A Delsarte–Yudin test of 3 mutually unbiased bases in dimension 9 as a ground state of 1/r on ℂP⁸

N = 27 pure states of a system with 9 levels act as classical particles. Unit vectors x and y have the distance r = √(1 − |⟨x,y⟩|²). The energy E sums 1/r over all 351 pairs, and E₀ is its minimum. The candidate is 3 of the 10 mutually unbiased bases that are known to exist here.

Bounds are rounded outwards (lower ones down, upper ones up). Unlike other decimals, differences from a bound (also as percentages) use its printed value.

A vector is orthogonal to the 8 others of its basis, and has squared overlap 1/9 with the 18 in other bases.

With t = |⟨x,y⟩|², a pair has f(t) = 1/(1 − t)^(1/2). The zonal polynomials of ℂP⁸ are P₁ = (9t − 1)/8, P₂ = (55t² − 20t + 1)/36, P₃ = (286t³ − 198t² + 33t − 1)/120, … Decimals are calculated from unrounded values, and then rounded.
t | partners n | f | P₁ | P₂ | P₃
0 | 8 | 1 | −1/8 | 1/36 | −1/120
1/9 | 18 | 1.06066 | 0 | −11/729 | 56/10935
So E/N = ½ Σ n f = 13.54594. The candidate's structure factors S_k = 1 + Σ n P_k are S₁ = 0, S₂ = 77/81, S₃ = 1246/1215, so it's a 1-design. Any configuration's S_k are sums of squares, and for h = Σ c_k P_k,
2E/N = 27c₀ − h(1) + Σ n (f − h) + Σ_(k≥1) c_k S_k.
A bound needs h ≤ f and c₁, c₂, … ≥ 0.

Interpolating f at its own 0, 1/9, 1/9 gives Newton coefficients 1, 0.5459415, 0.4561182, and h = 1.065165 + 0.5876648 P₁ + 0.2985501 P₂. It proves E₀/N ≥ 13.4040, and misses the candidate by (c₂S₂)/2 ≈ 0.142.

With S₁ = 0 the 26 partners have the mean t = 1/13, so Jensen's inequality suggests a tangent there. At t = 1/13, f = 1.040833 and f′ = 0.5637845, so the tangent is h = 1.060108 + 0.5011418 P₁. The slack f − h = (t − 1/13)² f⁽²⁾(ξ)/2 is nonnegative, like every derivative of f. Hence E₀/N ≥ (27c₀ − h(1))/2 ≈ (27 × 1.060108 − 1.56125)/2, and
13.5308 ≤ E₀/N ≤ 13.5460.

These bounds differ by 0.0152, which is 4.7% of the 0.321 saved over random positions. Of the slack, 67.1% comes from t = 0 and 32.9% from t = 1/9. The candidate is not a ground state: numerical descent reaches a verified E/N ≤ 13.5309, which is below the candidate's E/N by 0.0150, or 99% of the gap. So 13.5308 ≤ E₀/N ≤ 13.5309.